The one-dimensional exponential model of [H–He–H]⁺

Three electrons on a continuous line repel by w(r) = exp(−r/3), in atomic units. Fixed nuclei of charges 1, 2 and 1 at x = −2, 0 and 2 attract each with v(x) = −exp(−|x + 2|/3) − 2 exp(−|x|/3) − exp(−|x − 2|/3). E is the lowest quartet, and E′ the second quartet. Nuclear repulsion is not included.

Bounds, including those on v and orbital energies, are rounded outwards (lower ones down, upper ones up). Gaps come from the printed numbers.

Cutting the line at ±14 with Neumann conditions can only lower E, and v ≥ −0.042 outside. With one, two or three electrons out there, their repulsion dropped and the rest bounded as below, the energy is at least −3.992 − 0.042 = −4.034, −2.517 − 2 × 0.042 = −2.601 or −3 × 0.042 = −0.126. So a lower bound for |x| < 14 holds on the whole line, up to −4.034.

At the nuclei, v(0) = −exp(−2/3) − 2 − exp(−2/3) = −3.027 and v(2) = −exp(−4/3) − 2 exp(−2/3) − 1 = −2.290. Inside the cuts, orbitals 1 to 5 have energies of at least −2.517, −1.953, −1.536, −1.094, −0.792. Dropping w gives E ≥ −2.517 − 1.953 − 1.536 = −6.006.

A preliminary trial state gives E ≤ −4.73. Bazley's inequality w ≥ P[P(w + c)⁻¹P]⁻¹P − c holds for any projection P and shift c > 0. If P keeps the orbital products with energy under the cutoff −4.73 + 3c, all others stay at or above −4.73, and a finite matrix gives the bound. Projected singly, the pairs in the orbitals (1,2,3), even or odd under exchange, would trade means for harmonic means:
pair | number | ⟨w⟩ | 1/⟨1/(w + 0.02)⟩ − 0.02
(1,2) odd | 1 | 0.595 − 0.095 ≈ 0.500 | 0.453
(1,3) odd | 1 | 0.515 − 0.035 ≈ 0.480 | 0.431
(2,3) odd | 1 | 0.509 − 0.133 ≈ 0.376 | 0.291
First order is about −6.006 + 0.500 + 0.480 + 0.376 ≈ −4.650. The cutoff −4.67 keeps eight quartets and gives −4.754. The best trial state's main configurations in the first eight orbitals have these uncertified weights.
orbitals | energy | in that matrix's lowest state | in the best trial state
(1,2,3) | −2.517 − 1.953 − 1.536 = −6.006 | 0.8979 | 0.8860
(1,3,4) | −2.517 − 1.536 − 1.094 = −5.147 | 0.0584 | 0.0635
(1,2,5) | −2.517 − 1.953 − 0.792 = −5.262 | 0.0436 | 0.0493
(1,4,5) | −2.517 − 1.094 − 0.792 = −4.403 | left out | 0.0004
all others | – | 0.0001 | 0.0008

Rayleigh–Ritz with walls at ±14 gives upper bounds, and gaps are relative to w's effect, 1.27.
c | cutoff | Neumann states | lower | upper | gap | time
0.02 | −4.67 | 8 | −4.754 | −4.733 | 1.7% | 0.11 s
0.2 | −4.13 | 21 | −4.7399 | −4.7345 | 0.43% | 0.12 s
0.5 | −3.23 | 63 | −4.7368 | −4.7353 | 0.12% | 0.15 s
1 | −1.73 | 256 | −4.73601 | −4.73569 | 0.025% | 0.23 s
2 | 1.27 | 1308 | −4.735825 | −4.735769 | 0.0044% | 2.1 s
So −4.735825 ≤ E ≤ −4.735769. The trial state has ⟨Σw⟩ ≈ 1.18 and largest natural occupations 1.000, 0.998, 0.998, 0.002, with 1.03, 0.94 and 1.03 electrons nearest to x = −2, 0 and 2.

The same method encloses the other state.
state | bound without w (inside the cuts) | main orbitals and weight | lower | upper | minus E
second quartet | −5.564 | (1,2,4), 76% | −4.379616 | −4.379568 | [0.356153, 0.356257]

Moving the three nuclei gives:
spacings | nuclear repulsion | that plus E | E′ − E
1, 1 | 4w(1) + w(2) = 3.3795 | [−1.71210, −1.71190] | [0.30291, 0.30328]
1.5, 1.5 | 4w(1.5) + w(3) = 2.7940 | [−2.12973, −2.12956] | [0.32668, 0.32718]
2, 2 | 4w(2) + w(4) = 2.3172656 | [−2.418560, −2.418503] | [0.356153, 0.356257]
2.5, 2.5 | 4w(2.5) + w(5) = 1.9273 | [−2.60819, −2.60796] | [0.36850, 0.36897]
3.5, 3.5 | 4w(3.5) + w(7) = 1.3426 | [−2.79023, −2.79012] | [0.33962, 0.33991]
The total falls at each step outwards.